# A lower bound from sets of anticommuting Pauli strings: one N–N σ bond and two lone pairs of hydrazine

Hydrazine (H₄N₂, SMILES NN, with its heavy atoms numbered from the left). Bond lengths in Å: N1–N2 1.43. We keep 6 electrons in 4 atom-centred combinations of RHF/cc-pVDZ orbitals, and freeze the other 12. They are 1 = sp(N1→N2), 2 = sp(N2→N1), 3 = sp(N1), 4 = sp(N2). Only the Coulomb integrals (pp|qq) and the larger exchange integrals (pq|pq) are kept, and the mean field of the others is included in h. Off-diagonal elements of h that are smaller than 20 millihartree are dropped.

H = Σ h_pq E_pq + ½ Σ (pq|rs) (E_pq E_rs − δ_qr E_ps), where E_pq = a†_p↑ a_q↑ + a†_p↓ a_q↓. It is defined by these rounded integrals, in units of 5 millihartree, with h_pq = h_qp and (pq|rs) = (qp|rs) = (rs|pq). Any others are zero.
h11 = −621, h22 = −621, h33 = −560, h44 = −560, h12 = −88, h13 = −13, h14 = −14, h23 = −14, h24 = −13
(11|11) = 180, (11|22) = 105, (11|33) = 130, (11|44) = 76, (22|22) = 180, (22|33) = 76, (22|44) = 130, (33|33) = 146, (33|44) = 60, (44|44) = 146
(13|13) = 12, (24|24) = 12

Proved bounds are rounded outwards, and the gaps between them come from the printed numbers. Means, estimates and other approximate numbers below are rounded one at a time, so a list of them can miss its exact total in the last digit, and one that shows as zero may just be small. The bounds and gains that are used to compare choices come from unrounded coefficients, so a proof with rounded ones can differ from them. Choices that are combined are tuned again together, so their gains do not simply add.

The aim is to bound the lowest energy E with three up and three down electrons from below, mainly by using which terms of H anticommute.

## Pauli strings

Give each spin orbital a qubit, and write a string as its 4 up qubits, a dot and its 4 down qubits. The Jordan–Wigner mapping turns an occupation into (1 − Z)/2, and a hop a†_p a_q + a†_q a_p into (XZ…ZX + YZ…ZY)/2, running from p to q. With fixed numbers of up and down electrons, exchanging X and Y in a half that has an even number of each, as all of ours do, leaves a string's mean unchanged, and so does exchanging the two halves, in a ground state that is even or odd under reversing all spins. So we may add up the coefficients of such equivalent strings, and later use whichever of them is convenient. Then E is the mean, in that ground state, of
−1634 + 226 ZIII·IIII + 226 IZII·IIII + 227 IIZI·IIII + 227 IIIZ·IIII + 52.5 ZZII·IIII + 59 ZIZI·IIII + 38 ZIIZ·IIII + 45 ZIII·ZIII + 52.5 ZIII·IZII + 65 ZIII·IIZI + 38 ZIII·IIIZ + 38 IZZI·IIII + 59 IZIZ·IIII + 45 IZII·IZII + 38 IZII·IIZI + 65 IZII·IIIZ + 30 IIZZ·IIII + 36.5 IIZI·IIZI + 30 IIZI·IIIZ + 36.5 IIIZ·IIIZ − 176 XXII·IIII − 26 XZXI·IIII − 28 XZZX·IIII − 28 IXXI·IIII − 26 IXZX·IIII + 12 XZXI·XZXI + 12 IXZX·IXZX

Each string P has P² = 1, so 1 ± P = (1 ± P)²/2 is a square. Bounding every string by itself gives E ≥ −1634 − 1942 = −3576.

## A trial state

H is small enough to diagonalize numerically, so we use the ground state and its energy to choose a short trial state, allowing up to nine configurations and 36 determinants in all. For an upper bound, mix these configurations, where |↑↓22⟩ means a†_1↑ a†_2↓ a†_3↑ a†_3↓ a†_4↑ a†_4↓ acting on the vacuum, and so on:
φ1 = |↑↓22⟩ − |↓↑22⟩
φ2 = |2022⟩ + |0222⟩
The determinant |↑↓22⟩ has the energy −621 − 621 − 2·560 − 2·560 + 146 + 146 + 105 + 2·130 + 2·76 + 2·76 + 2·130 + 4·60 − 12 − 12 = −2045. By the Slater–Condon rules, the lower triangle of ⟨φi|H + 2045|φj⟩ is
φ1: 0
φ2: −352, 150
Take ψ = 10 φ1 + 8 φ2. Then ⟨ψ|H + 2045|ψ⟩ = −46720 and ⟨ψ|ψ⟩ = 328, so E ≤ −2045 − 46720/328 ≤ −2187.43.

## Using the numbers of electrons

A term c P wastes |c| + c ⟨P⟩, which we work out, like the later slacks and sums of squares, from unrounded means. In ψ, the strings with only Z waste about 1252.3, and the others waste 136.3. But the numbers of electrons are fixed, so
M↑ = 2 + ZIII·IIII + IZII·IIII + IIZI·IIII + IIIZ·IIII
is zero. So we can add ½ (M B + B M) for any B, which is the product M B without the pairs of strings that anticommute. Each string in B adds its coefficient to all its products with a single Z, so it can reduce several of them at once. We can also subtract a product (1 ± P)(1 ± P′) of commuting strings, which is a square, and wastes little if one factor nearly vanishes in ψ. We let B have a constant, each single Z and each hop with a nonzero (pq|rr), and allow every product in which P and P′ are single Z, or are ZZ that share a Z. We expect good multiples to cancel the strings whose signs are wrong for ψ, and to leave large ones with the right sign, as the next step will need those. To find the multiples, we don't use ψ, but look ahead, and tune them for a high bound together with sets of anticommuting strings of any size, with a small penalty on the products. We keep those multiples throughout, though others may suit single strings or pairs better. With multiples that were tuned numerically, together with anticommuting sets, adding
M↑ (−116.75 − 24.5 ZIII·IIII − 24.5 IZII·IIII − 13.5 IIZI·IIII − 13.5 IIIZ·IIII − 28 IIII·ZIII − 28 IIII·IZII − 36 IIII·IIZI − 36 IIII·IIIZ)
and subtracting
3.5(1 + ZIII·IIII)(1 + IZII·IIII) + 0.75(1 + ZIII·IIII)(1 + IIII·IIZI) + 0.25(1 − ZIII·IIII)(1 + IIII·IIIZ) + 0.25(1 − IZII·IIII)(1 + IIII·IIZI) + 0.75(1 + IZII·IIII)(1 + IIII·IIIZ) + 3.5(1 + IIZI·IIII)(1 + IIIZ·IIII) + 0.5(1 + IIZI·IIII)(1 + IIII·IIZI) + 0.5(1 + IIIZ·IIII)(1 + IIII·IIIZ) + 21(1 + ZIZI·IIII)(1 − ZIII·IIIZ) + 0.25(1 + ZIII·IIZI)(1 − ZIII·IIIZ) + 21(1 + IZIZ·IIII)(1 − IZII·IIZI) + 0.25(1 − IZII·IIZI)(1 + IZII·IIIZ)
leaves the constant −1996 and these strings.

| string | coefficient | mean in ψ |
| --- | --- | --- |
| ZIII·IIII | 0.25 | 0.00 |
| IZII·IIII | 0.25 | 0.00 |
| IIZI·IIII | 5.75 | −1.00 |
| IIIZ·IIII | 5.75 | −1.00 |
| ZIII·ZIII | 17 | −0.22 |
| ZIII·IZII | −3.5 | 0.22 |
| ZIII·IIIZ | −4.5 | 0.00 |
| IZII·IZII | 17 | −0.22 |
| IZII·IIZI | −4.5 | 0.00 |
| XXII·IIII | −176 | 0.98 |
| XZXI·IIII | −26 | 0.00 |
| XZZX·IIII | −28 | 0.00 |
| IXXI·IIII | −28 | 0.00 |
| IXZX·IIII | −26 | 0.00 |
| XZXI·XZXI | 12 | 0.00 |
| IXZX·IXZX | 12 | 0.00 |

The products waste about 0.0. Now the strings with only Z waste about 38.8 and the others 136.3, and bounding each by itself gives E ≥ −1996 − 366.5 = −2362.5.

## Pairs of anticommuting strings

Two strings anticommute when the number of places at which they have different letters, neither of them I, is odd. If all the strings in A = Σ c P anticommute with each other, their cross terms cancel and A² = Σ c². So for any r ≥ √(Σ c²), r + A ≥ (r + A)²/2r ≥ 0, and the whole set costs r in place of Σ |c|. We take r to be that root, rounded up. A small term x that joins a large term z then adds only about x²/2z. So we expect a string whose mean is small to do best with a partner that is large and already has the right sign. A large string can be divided among several sets, and it is best divided in proportion to the sizes of its partners.

Searching numerically through the 53 inequivalent pairs for the best bound, and then dropping any that add little, gives these.

| set | r | slack in ψ |
| --- | --- | --- |
| 17 ZIII·ZIII − 18.2 XXII·IIII | 24.91 | 3.42 |
| −4.5 ZIII·IIIZ − 4.8 XXII·IIII | 6.58 | 1.90 |
| 17 IZII·IZII − 18.2 XXII·IIII | 24.91 | 3.42 |
| −4.5 IZII·IIZI − 4.8 XXII·IIII | 6.58 | 1.90 |
| −27.9 XXII·IIII − 26 XZXI·IIII | 38.14 | 10.92 |
| −30 XXII·IIII − 28 XZZX·IIII | 41.04 | 11.77 |
| −30 XXII·IIII − 28 IYYI·IIII | 41.04 | 11.77 |
| −27.9 XXII·IIII − 26 IYZY·IIII | 38.14 | 10.92 |
| 5.75 IIZI·IIII + 5.4 XZXI·XZXI | 7.89 | 2.14 |
| −7.1 XXII·IIII + 6.6 XZXI·XZXI | 9.7 | 2.77 |
| 5.75 IIIZ·IIII + 5.4 IXZX·IXZX | 7.89 | 2.14 |
| −7.1 XXII·IIII + 6.6 IYZY·IXZX | 9.7 | 2.77 |

That leaves, outside any set,
0.25 ZIII·IIII + 0.25 IZII·IIII − 3.5 ZIII·IZII
whose sizes add up to 4, with a slack of about 3.23 in ψ.
Hence E ≥ −1996 − 24.91 − 6.58 − 24.91 − 6.58 − 38.14 − 41.04 − 41.04 − 38.14 − 7.89 − 9.7 − 7.89 − 9.7 − 4 = −2256.52.

## Larger sets

The same square shows that the means of anticommuting strings obey the uncertainty relation Σ ⟨P⟩² ≤ 1. The bound above, with its best shares, would be reached if each string had the mean −c/r of its set, or ±1 outside any set. A larger set can help only if those means break the relation. Repeat the numerical search, with sets of any size. Its result includes six larger sets. The table has the three with the largest r, and for comparison four random sets, cut to their three largest strings. The last column is what each would add alone to the pairs' bound (computed, not proved).

| source | strings | means that reach the bound | their sum of squares | the same sum in ψ | gain |
| --- | --- | --- | --- | --- | --- |
| the search | IZII·IZII, XXII·IIII, IYYI·IIII, IYZY·IIII | −0.68, 0.73, 0.68, 0.68 | 1.93 | 1.00 | 18.9 |
| the search | ZIII·ZIII, XXII·IIII, XZXI·IIII, XZZX·IIII | −0.68, 0.73, 0.68, 0.68 | 1.93 | 1.00 | 18.9 |
| the search | IZII·IIZI, XXII·IIII, IYYI·IIII, IYZY·IXZX | 0.68, 0.73, 0.68, −0.68 | 1.93 | 0.95 | 7.9 |
| random | IIZI·IIII, IXXI·IIII, XZXI·XZXI | −0.73, 0.68, −0.68 | 1.47 | 1.00 | 2.3 |
| random | ZIII·IIIZ, XZZX·IIII, IXZX·IXZX | 0.68, 0.68, −0.68 | 1.40 | 0.00 | 1.4 |
| random | IZII·IIZI, IIII·IXXI, IXZX·IXZX | 0.68, 0.68, −0.68 | 1.40 | 0.00 | 1.4 |
| random | XXII·IIII, IYYI·IIII, IYZY·IXZX | 0.73, 0.68, −0.68 | 1.47 | 0.95 | 5.1 |

In full, that search gives these sets.

| set | r | slack in ψ |
| --- | --- | --- |
| 17 ZIII·ZIII − 50.9 XXII·IIII − 19 XZXI·IIII − 16 XZZX·IIII | 59.14 | 5.75 |
| −4.5 ZIII·IIIZ − 13.5 XXII·IIII − 5 XZXI·IIII − 4.2 XZZX·IIII | 15.66 | 2.49 |
| 5.75 IIZI·IIII − 2 XZXI·IIII − 1.7 IXXI·IIII | 6.33 | 0.58 |
| 17 IZII·IZII − 61.3 XXII·IIII − 18.6 IYYI·IIII − 26 IYZY·IIII | 71.2 | 7.66 |
| −3.5 ZIII·IZII − 25 XXII·IIII − 7.8 XZZX·IIII + 12 XZXI·XZXI | 29.02 | 3.86 |
| −4.5 IZII·IIZI − 25.3 XXII·IIII − 7.7 IYYI·IIII + 12 IYZY·IXZX | 29.39 | 4.71 |

That leaves, outside any set,
0.25 ZIII·IIII + 0.25 IZII·IIII + 5.75 IIIZ·IIII
whose sizes add up to 6.25, with a slack of about 0.50 in ψ.
Hence E ≥ −1996 − 59.14 − 15.66 − 6.33 − 71.2 − 29.02 − 29.39 − 6.25 = −2212.99.

## Result

So −2212.99 ≤ E ≤ −2187.43 is proved for this Hamiltonian. The window is 25.56 wide (about 128 millihartree). Diagonalizing in floating point gives E ≈ −2187.72, which isn't part of the proof.

# The same method for one N–N σ bond and two lone pairs of hydrazine with its N1–N2 bond stretched to 2.05 Å

Hydrazine (H₄N₂, SMILES NN, with its heavy atoms numbered from the left), with its N1–N2 bond stretched from 1.43 to 2.05 Å. We keep 6 electrons in 4 atom-centred combinations of RHF/cc-pVDZ orbitals, and freeze the other 12. They are 1 = p(N1→N2), 2 = p(N2→N1), 3 = sp(N1), 4 = sp(N2). Only the Coulomb integrals (pp|qq) and the larger exchange integrals (pq|pq) are kept, and the mean field of the others is included in h. Off-diagonal elements of h that are smaller than 20 millihartree are dropped.

H = Σ h_pq E_pq + ½ Σ (pq|rs) (E_pq E_rs − δ_qr E_ps), where E_pq = a†_p↑ a_q↑ + a†_p↓ a_q↓. It is defined by these rounded integrals, in units of 5 millihartree, with h_pq = h_qp and (pq|rs) = (qp|rs) = (rs|pq). Any others are zero.
h11 = −513, h22 = −513, h33 = −525, h44 = −525, h12 = −28, h13 = −10, h14 = −11, h23 = −11, h24 = −10
(11|11) = 145, (11|22) = 68, (11|33) = 124, (11|44) = 56, (22|22) = 145, (22|33) = 56, (22|44) = 124, (33|33) = 151, (33|44) = 48, (44|44) = 151
(13|13) = 13, (24|24) = 13

The aim is to bound the lowest energy E with three up and three down electrons from below, mainly by using which terms of H anticommute.

## Pauli strings

Give each spin orbital a qubit, and write a string as its 4 up qubits, a dot and its 4 down qubits. With fixed numbers of up and down electrons, exchanging X and Y in a half that has an even number of each, as all of ours do, leaves a string's mean unchanged, and so does exchanging the two halves, in a ground state that is even or odd under reversing all spins. So we may add up the coefficients of such equivalent strings, and later use whichever of them is convenient. Then E is the mean, in that ground state, of
−1465 + 199 ZIII·IIII + 199 IZII·IIII + 228 IIZI·IIII + 228 IIIZ·IIII + 34 ZZII·IIII + 55.5 ZIZI·IIII + 28 ZIIZ·IIII + 36.25 ZIII·ZIII + 34 ZIII·IZII + 62 ZIII·IIZI + 28 ZIII·IIIZ + 28 IZZI·IIII + 55.5 IZIZ·IIII + 36.25 IZII·IZII + 28 IZII·IIZI + 62 IZII·IIIZ + 24 IIZZ·IIII + 37.75 IIZI·IIZI + 24 IIZI·IIIZ + 37.75 IIIZ·IIIZ − 56 XXII·IIII − 20 XZXI·IIII − 22 XZZX·IIII − 22 IXXI·IIII − 20 IXZX·IIII + 13 XZXI·XZXI + 13 IXZX·IXZX

Bounding every string by itself gives E ≥ −1465 − 1631 = −3096.

## A trial state

H is small enough to diagonalize numerically, so we use the ground state and its energy to choose a short trial state, allowing up to nine configurations and 36 determinants in all. For an upper bound, mix these configurations, where |↑↓22⟩ means a†_1↑ a†_2↓ a†_3↑ a†_3↓ a†_4↑ a†_4↓ acting on the vacuum, and so on:
φ1 = |↑↓22⟩ − |↓↑22⟩
φ2 = |2022⟩ + |0222⟩
φ3 = |2↑↓2⟩ − |2↓↑2⟩ + |↑22↓⟩ − |↓22↑⟩
φ4 = |2220⟩ + |2202⟩
The determinant |↑↓22⟩ has the energy −513 − 513 − 2·525 − 2·525 + 151 + 151 + 68 + 2·124 + 2·56 + 2·56 + 2·124 + 4·48 − 13 − 13 = −1870. By the Slater–Condon rules, the lower triangle of ⟨φi|H + 1870|φj⟩ is
φ1: 0
φ2: −112, 154
φ3: 40, −44, 136
φ4: 0, 26, −44, 350
Take ψ = 50 φ1 + 26 φ2 − 4 φ3 − 2 φ4. Then ⟨ψ|H + 1870|ψ⟩ = −193776 and ⟨ψ|ψ⟩ = 6424, so E ≤ −1870 − 193776/6424 ≤ −1900.16.

## Using the numbers of electrons

A term c P wastes |c| + c ⟨P⟩, which we work out, like the later slacks and sums of squares, from unrounded means. In ψ, the strings with only Z waste about 1076.8, and the others waste 119.1. But the numbers of electrons are fixed, so
M↑ = 2 + ZIII·IIII + IZII·IIII + IIZI·IIII + IIIZ·IIII
is zero. So we can add ½ (M B + B M) for any B, which is the product M B without the pairs of strings that anticommute. With multiples that were tuned numerically, together with anticommuting sets, adding
M↑ (−117 − 17 ZIII·IIII − 17 IZII·IIII − 12.5 IIZI·IIII − 12.5 IIIZ·IIII − 23.75 IIII·ZIII − 23.75 IIII·IZII − 37.75 IIII·IIZI − 37.75 IIII·IIIZ)
and subtracting
0.25(1 + ZIII·IIII)(1 + IIZI·IIII) + 0.25(1 + IZII·IIII)(1 + IIIZ·IIII) + 25.75(1 + ZIZI·IIII)(1 − ZIII·IIIZ) + 1.5(1 − ZIIZ·IIII)(1 + ZIII·ZIII) + 0.5(1 + ZIII·IIZI)(1 − ZIII·IIIZ) + 1.5(1 − IZZI·IIII)(1 + IZII·IZII) + 25.75(1 + IZIZ·IIII)(1 − IZII·IIZI) + 0.5(1 − IZII·IIZI)(1 + IZII·IIIZ)
leaves the constant −1814 and these strings.

| string | coefficient | mean in ψ |
| --- | --- | --- |
| ZIII·IIII | 0.25 | −0.01 |
| IZII·IIII | 0.25 | −0.01 |
| IIZI·IIII | 10.25 | −0.99 |
| IIIZ·IIII | 10.25 | −0.99 |
| ZIII·ZIII | 11 | −0.57 |
| ZIII·IZII | −13.5 | 0.57 |
| ZIII·IIIZ | −5.75 | 0.01 |
| IZII·IZII | 11 | −0.57 |
| IZII·IIZI | −5.75 | 0.01 |
| XXII·IIII | −56 | 0.81 |
| XZXI·IIII | −20 | 0.06 |
| XZZX·IIII | −22 | −0.03 |
| IXXI·IIII | −22 | −0.03 |
| IXZX·IIII | −20 | 0.06 |
| XZXI·XZXI | 13 | −0.02 |
| IXZX·IXZX | 13 | −0.02 |

The products waste about 1.4. Now the strings with only Z waste about 27.4 and the others 119.1, and bounding each by itself gives E ≥ −1814 − 234 = −2048.

## Pairs of anticommuting strings

Searching numerically through the 53 inequivalent pairs for the best bound, and then dropping any that add little, gives these.

| set | r | slack in ψ |
| --- | --- | --- |
| −13.5 ZIII·IZII − 13 XXII·IIII | 18.75 | 0.54 |
| −5.75 ZIII·IIIZ − 5.6 XXII·IIII | 8.03 | 3.44 |
| 11 IZII·IZII − 10.6 XXII·IIII | 15.28 | 0.47 |
| −5.75 IZII·IIZI − 5.6 XXII·IIII | 8.03 | 3.44 |
| 11 ZIII·ZIII − 20 XZXI·IIII | 22.83 | 15.35 |
| −21.2 XXII·IIII − 22 XZZX·IIII | 30.56 | 14.06 |
| −22 IYYI·IIII − 20 IYZY·IIII | 29.74 | 29.15 |
| 10.25 IIZI·IIII + 13 XZXI·XZXI | 16.56 | 6.16 |
| 10.25 IIIZ·IIII + 13 IXZX·IXZX | 16.56 | 6.16 |

That leaves, outside any set,
0.25 ZIII·IIII + 0.25 IZII·IIII
whose sizes add up to 0.5, with a slack of about 0.50 in ψ.
Hence E ≥ −1814 − 18.75 − 8.03 − 15.28 − 8.03 − 22.83 − 30.56 − 29.74 − 16.56 − 16.56 − 0.5 = −1980.84.

## Larger sets

Repeat the numerical search, with sets of any size. Its result includes seven larger sets. The table has the three with the largest r, and for comparison four random sets, cut to their three largest strings. The last column is what each would add alone to the pairs' bound (computed, not proved).

| source | strings | means that reach the bound | their sum of squares | the same sum in ψ | gain |
| --- | --- | --- | --- | --- | --- |
| the search | ZIII·IZII, XXII·IIII, XZZX·IIII, XZXI·XZXI | 0.72, 0.69, 0.72, −0.79 | 2.13 | 0.98 | 11.3 |
| the search | IZII·IZII, XXII·IIII, IYYI·IIII, IYZY·IIII | −0.72, 0.69, 0.74, 0.67 | 2.00 | 0.98 | 13.8 |
| the search | IZII·IIZI, XXII·IIII, IYYI·IIII, IYZY·IXZX | 0.72, 0.69, 0.74, −0.79 | 2.16 | 0.66 | 5.4 |
| random | IIZI·IIII, IXXI·IIII, XZXI·XZXI | −0.62, 0.74, −0.79 | 1.55 | 0.99 | 3.6 |
| random | ZIII·IIIZ, XZZX·IIII, IXZX·IXZX | 0.72, 0.72, −0.79 | 1.65 | 0.00 | 1.9 |
| random | IZII·IIZI, IIII·IXXI, IXZX·IXZX | 0.72, 0.74, −0.79 | 1.68 | 0.00 | 2.1 |
| random | XXII·IIII, IYYI·IIII, IYZY·IXZX | 0.69, 0.74, −0.79 | 1.65 | 0.66 | 2.0 |

In full, that search gives these sets.

| set | r | slack in ψ |
| --- | --- | --- |
| 11 ZIII·ZIII − 11 XXII·IIII − 9.1 XZXI·IIII − 6.2 XZZX·IIII | 19.06 | 3.54 |
| −5.75 ZIII·IIIZ − 5.7 XXII·IIII − 4.7 XZXI·IIII − 3.3 XZZX·IIII | 9.93 | 5.06 |
| 10.25 IIZI·IIII − 6.2 XZXI·IIII − 5.1 IXXI·IIII | 13.02 | 2.60 |
| 10.25 IIIZ·IIII − 4.3 XZZX·IIII − 7.2 IXZX·IIII | 13.25 | 2.74 |
| 11 IZII·IZII − 13.5 XXII·IIII − 9.2 IYYI·IIII − 12.8 IYZY·IIII | 23.49 | 5.81 |
| −13.5 ZIII·IZII − 14.4 XXII·IIII − 8.2 XZZX·IIII + 13 XZXI·XZXI | 25.02 | 5.72 |
| −5.75 IZII·IIZI − 11.4 XXII·IIII − 7.7 IYYI·IIII + 13 IYZY·IXZX | 19.79 | 10.52 |

That leaves, outside any set,
0.25 ZIII·IIII + 0.25 IZII·IIII
whose sizes add up to 0.5, with a slack of about 0.50 in ψ.
Hence E ≥ −1814 − 19.06 − 9.93 − 13.02 − 13.25 − 23.49 − 25.02 − 19.79 − 0.5 = −1938.06.

## Result

So −1938.06 ≤ E ≤ −1900.16 is proved for this Hamiltonian. The window is 37.90 wide (about 190 millihartree). Diagonalizing in floating point gives E ≈ −1900.41, which isn't part of the proof.

# The same method for one N–N σ bond and two lone pairs of hydrazine with its N1–N2 bond stretched to 3.65 Å

Hydrazine (H₄N₂, SMILES NN, with its heavy atoms numbered from the left), with its N1–N2 bond stretched from 1.43 to 3.65 Å. We keep 6 electrons in 4 atom-centred combinations of RHF/cc-pVDZ orbitals, and freeze the other 12. They are 1 = p(N1→N2), 2 = p(N2→N1), 3 = sp(N1), 4 = sp(N2). Only the Coulomb integrals (pp|qq) and the larger exchange integrals (pq|pq) are kept, and the mean field of the others is included in h. Off-diagonal elements of h that are smaller than 20 millihartree are dropped.

H = Σ h_pq E_pq + ½ Σ (pq|rs) (E_pq E_rs − δ_qr E_ps), where E_pq = a†_p↑ a_q↑ + a†_p↓ a_q↓. It is defined by these rounded integrals, in units of 5 millihartree, with h_pq = h_qp and (pq|rs) = (qp|rs) = (rs|pq). Any others are zero.
h11 = −419, h22 = −419, h33 = −480, h44 = −480, h12 = −4
(11|11) = 131, (11|22) = 32, (11|33) = 123, (11|44) = 32, (22|22) = 131, (22|33) = 32, (22|44) = 123, (33|33) = 154, (33|44) = 32, (44|44) = 154
(13|13) = 15, (24|24) = 15

The aim is to bound the lowest energy E with three up and three down electrons from below, mainly by using which terms of H anticommute.

## Pauli strings

Give each spin orbital a qubit, and write a string as its 4 up qubits, a dot and its 4 down qubits. With fixed numbers of up and down electrons, exchanging X and Y in a half that has an even number of each, as all of ours do, leaves a string's mean unchanged, and so does exchanging the two halves, in a ground state that is even or odd under reversing all spins. So we may add up the coefficients of such equivalent strings, and later use whichever of them is convenient. Then E is the mean, in that ground state, of
−1296.5 + 174 ZIII·IIII + 174 IZII·IIII + 223.5 IIZI·IIII + 223.5 IIIZ·IIII + 16 ZZII·IIII + 54 ZIZI·IIII + 16 ZIIZ·IIII + 32.75 ZIII·ZIII + 16 ZIII·IZII + 61.5 ZIII·IIZI + 16 ZIII·IIIZ + 16 IZZI·IIII + 54 IZIZ·IIII + 32.75 IZII·IZII + 16 IZII·IIZI + 61.5 IZII·IIIZ + 16 IIZZ·IIII + 38.5 IIZI·IIZI + 16 IIZI·IIIZ + 38.5 IIIZ·IIIZ − 8 XXII·IIII + 15 XZXI·XZXI + 15 IXZX·IXZX

Bounding every string by itself gives E ≥ −1296.5 − 1334.5 = −2631.

## A trial state

H is small enough to diagonalize numerically, so we use the ground state and its energy to choose a short trial state, allowing up to nine configurations and 36 determinants in all. For an upper bound, mix these configurations, where |↑↓22⟩ means a†_1↑ a†_2↓ a†_3↑ a†_3↓ a†_4↑ a†_4↓ acting on the vacuum, and so on:
φ1 = |↑↓22⟩ − |↓↑22⟩
φ2 = |2022⟩ + |0222⟩
The determinant |↑↓22⟩ has the energy −419 − 419 − 2·480 − 2·480 + 154 + 154 + 32 + 2·123 + 2·32 + 2·32 + 2·123 + 4·32 − 15 − 15 = −1700. By the Slater–Condon rules, the lower triangle of ⟨φi|H + 1700|φj⟩ is
φ1: 0
φ2: −16, 198
Take ψ = 10 φ1 + φ2. Then ⟨ψ|H + 1700|ψ⟩ = −122 and ⟨ψ|ψ⟩ = 202, so E ≤ −1700 − 122/202 ≤ −1700.60.

## Using the numbers of electrons

A term c P wastes |c| + c ⟨P⟩, which we work out, like the later slacks and sums of squares, from unrounded means. In ψ, the strings with only Z waste about 894.0, and the others waste 36.4. But the numbers of electrons are fixed, so
M↑ = 2 + ZIII·IIII + IZII·IIII + IIZI·IIII + IIIZ·IIII
is zero. So we can add ½ (M B + B M) for any B, which is the product M B without the pairs of strings that anticommute. With multiples that were tuned numerically, together with anticommuting sets, adding
M↑ (−100 − 8 ZIII·IIII − 8 IZII·IIII − 11.75 IIZI·IIII − 11.75 IIIZ·IIII − 25.25 IIII·ZIII − 25 IIII·IZII − 32.5 IIII·IIZI − 32.75 IIII·IIIZ)
and subtracting
4(1 + ZIII·IIII)(1 + IIII·ZIII) + 4(1 + IZII·IIII)(1 + IIII·IZII) + 6(1 + IIZI·IIII)(1 + IIII·IIZI) + 5.75(1 + IIIZ·IIII)(1 + IIII·IIIZ) + 9.5(1 + ZIZI·IIII)(1 − ZIII·IZII) + 24.75(1 + ZIZI·IIII)(1 − ZIII·IIIZ) + 3.75(1 − ZIIZ·IIII)(1 + ZIII·ZIII) + 9.75(1 − ZIII·IZII)(1 − ZIII·IIIZ) + 3.75(1 + ZIII·IIZI)(1 − ZIII·IIIZ) + 3.75(1 − IZZI·IIII)(1 + IZII·IZII) + 24.5(1 + IZIZ·IIII)(1 − IZII·IIZI) + 3.75(1 − IZII·IIZI)(1 + IZII·IIIZ)
leaves the constant −1639.25 and these strings.

| string | coefficient | mean in ψ |
| --- | --- | --- |
| ZIII·IIII | −0.5 | 0.00 |
| IIZI·IIII | 23 | −1.00 |
| IIIZ·IIII | 23 | −1.00 |
| ZIII·ZIII | −0.25 | −0.98 |
| ZIII·IZII | −15 | 0.98 |
| XXII·IIII | −8 | 0.20 |
| XZXI·XZXI | 15 | 0.00 |
| IXZX·IXZX | 15 | 0.00 |

The products waste about 0.7. Now the strings with only Z waste about 1.3 and the others 36.4, and bounding each by itself gives E ≥ −1639.25 − 99.75 = −1739.

## Pairs of anticommuting strings

Searching numerically through the ten inequivalent pairs for the best bound, and then dropping any that add little, gives these.

| set | r | slack in ψ |
| --- | --- | --- |
| −15 ZIII·IZII − 8 XXII·IIII | 17 | 0.71 |
| 23 IIZI·IIII + 15 XZXI·XZXI | 27.46 | 4.46 |
| 23 IIIZ·IIII + 15 IXZX·IXZX | 27.46 | 4.46 |

That leaves, outside any set,
−0.5 ZIII·IIII − 0.25 ZIII·ZIII
whose sizes add up to 0.75, with a slack of about 1.00 in ψ.
Hence E ≥ −1639.25 − 17 − 27.46 − 27.46 − 0.75 = −1711.92.

## Larger sets

Repeat the numerical search, with sets of any size. Its result includes two larger sets. The table has those, and for comparison one random set, cut to its three largest strings. The last column is what each would add alone to the pairs' bound (computed, not proved).

| source | strings | means that reach the bound | their sum of squares | the same sum in ψ | gain |
| --- | --- | --- | --- | --- | --- |
| the search | ZIII·IZII, XXII·IIII, XZXI·XZXI | 0.88, 0.47, −0.55 | 1.30 | 1.00 | 1.7 |
| the search | ZIII·IZII, XXII·IIII, IYZY·IXZX | 0.88, 0.47, −0.55 | 1.30 | 1.00 | 1.7 |
| random | ZIII·IIII, XXII·IIII, XZXI·XZXI | 1.00, 0.47, −0.55 | 1.52 | 0.04 | 0.1 |

In full, that search gives these sets.

| set | r | slack in ψ |
| --- | --- | --- |
| 23 IIZI·IIII + 11 XZXI·XZXI | 25.5 | 2.50 |
| −7.5 ZIII·IZII − 4 XXII·IIII + 4 XZXI·XZXI | 9.4 | 1.26 |
| 23 IIIZ·IIII + 11 IXZX·IXZX | 25.5 | 2.50 |
| −7.5 ZIII·IZII − 4 XXII·IIII + 4 IYZY·IXZX | 9.4 | 1.26 |

That leaves, outside any set,
−0.5 ZIII·IIII − 0.25 ZIII·ZIII
whose sizes add up to 0.75, with a slack of about 1.00 in ψ.
Hence E ≥ −1639.25 − 25.5 − 9.4 − 25.5 − 9.4 − 0.75 = −1709.8.

## Result

So −1709.80 ≤ E ≤ −1700.60 is proved for this Hamiltonian. The window is 9.20 wide (about 46 millihartree). Diagonalizing in floating point gives E ≈ −1700.65, which isn't part of the proof.